Building the Kantorovich potential of four electrons on 13 sites of a kagome lattice

A finite lattice model has four electrons, at most two per site. Along two unit vectors at 60°, the sites are A (2,0), B (2,1), C (3,1), D (4,1), E (0,2), F (2,2), G (4,2), H (0,3), J (1,3), K (2,3), L (3,3), M (2,4), P (1,5):

    A
     B C D
  E   F   G
   H J K L
        M
       P

The Coulomb pair energy 60/r is rounded to w = 60, 35, 30, 23, 20, 17, 17, 15, 13 at squared distances r² = 1, 3, 4, 7, 9, 12, 13, 16, 21. A pair on one site has w = 90. The mean occupations are ρ = A 0.2, B 0.4, C 0.4, D 0.2, E 0.4, F 0.2, G 0.2, H 0.4, J 0.2, K 0.2, L 0.4, M 0.4, P 0.4. A plan is a mixture of configurations (lists of occupied sites) with these means, and V is the least mean repulsion of any plan. No quantum state with these occupations has less.

The pair energies are
   A  B  C  D  E  F  G  H  J  K  L  M  P
A 90 60 35 23 30 30 17 23 23 20 17 15 13
B    90 60 30 35 60 23 30 35 30 23 20 17
C       90 60 23 60 35 23 30 35 30 23 17
D          90 17 35 60 17 23 30 35 23 17
E             90 30 15 60 35 23 17 17 17
F                90 30 35 60 60 35 30 23
G                   90 17 23 35 60 30 20
H                      90 60 30 20 23 23
J                         90 60 30 35 30
K                            90 60 60 35
L                               90 60 30
M                                  90 60
P                                     90

Given any potential u on the sites, call a configuration's repulsion minus its sum of u its net energy. If c is the lowest of the 1651 net energies, averaging gives V ≥ c + Σ u_i ρ_i. Start from the Hartree potential Σ_j w_ij ρ_j, rounded: u = A 118, B 158, C 157, D 132, E 134, F 170, G 131, H 144, J 158, K 168, L 155, M 156, P 129. The lowest is BDHM, with c = 143 − 158 − 132 − 144 − 156 = −447, so V ≥ −447 + 588.6 = 141.6.

If every lowest configuration has at most k electrons in a set S, but ρ(S) > k, raising u on S by δ gains δ(ρ(S) − k), until a fuller configuration ties. Each step scans many sets for an S with a large gain. It lists the configurations that are lowest, then one that ties with them soonest and its present net energy.
1. S = AFJKL has ρ = 1.2 but gets none from BDHM. BHLP has 1 there, at 143 − 158 − 144 − 155 − 129 = −443, so δ = 4. Now u = (122, 158, 157, 132, 134, 174, 131, 144, 162, 172, 159, 156, 129), c = −447, V ≥ 146.4.
2. S = AK has ρ = 0.4 but gets none from BDHM, BHLP, CEJL. CEKP has 1 there, at 150 − 157 − 134 − 172 − 129 = −442, so δ = 5. Now u = (127, 158, 157, 132, 134, 174, 131, 144, 162, 177, 159, 156, 129), c = −447, V ≥ 148.4.
3. S = ADGJP has ρ = 1.2 but gets 1 from BDHM, BHLP, CEJL, CEKP. BJLP has 2 there, at 165 − 158 − 162 − 159 − 129 = −443, so δ = 4. Now u = (131, 158, 157, 136, 134, 174, 135, 144, 166, 177, 159, 156, 133), c = −451, V ≥ 149.2.
4. S = AFG has ρ = 0.6 but gets none from BDHM, BHLP, BJLP, CEJL, CEKP. AFHM has 2 there, at 156 − 131 − 174 − 144 − 156 = −449, so δ = 2/2 = 1. Now u = (132, 158, 157, 136, 134, 175, 136, 144, 166, 177, 159, 156, 133), c = −451, V ≥ 149.8.

The lowest configurations can now be mixed into ρ, and such a plan attains the bound:
probability | configuration | repulsion | sum of u
0.2 | AFLP | 30 + 17 + 13 + 35 + 23 + 30 = 148 | 599
0.2 | BDHM | 30 + 30 + 20 + 17 + 23 + 23 = 143 | 594
0.2 | BGHM | 23 + 30 + 20 + 17 + 30 + 23 = 143 | 594
0.2 | CEJL | 23 + 30 + 30 + 35 + 17 + 30 = 165 | 616
0.2 | CEKP | 23 + 35 + 17 + 23 + 17 + 35 = 150 | 601
Hence V = 0.2·148 + 0.2·143 + 0.2·143 + 0.2·165 + 0.2·150 = 149.8, which is 144.48 below the mean field, ½Σ_ij w_ij ρ_i ρ_j = 294.28. Relative to that 144.48, the gap was 5.7% initially, 2.4% after step 1, 0.97% after step 2 and 0.42% after step 3.

Since c doesn't depend on ρ, the same u is a tangent bound for every other density:
charge moved | tangent bound | exact | an optimal plan
0.2 from C to L | 149.8 + 0.2·2 = 150.2 | 152.8 | 0.2 AHKL + 0.2 BGHM + 0.2 BJLP + 0.2 CELP + 0.2 DEFM
0.2 from J to L | 149.8 − 0.2·7 = 148.4 | 151.2 | 0.4 CELP + 0.2 AFGM + 0.2 BDHM + 0.2 BHKL
0.4 from H to K | 149.8 + 0.4·33 = 163 | 168.4 | 0.2 AFLP + 0.2 BDKP + 0.2 BGJM + 0.2 CEKL + 0.2 CEKM
0.4 from P to J | 149.8 + 0.4·33 = 163 | 163.4 | 0.4 CEJL + 0.2 AFHM + 0.2 BDJM + 0.2 BGHK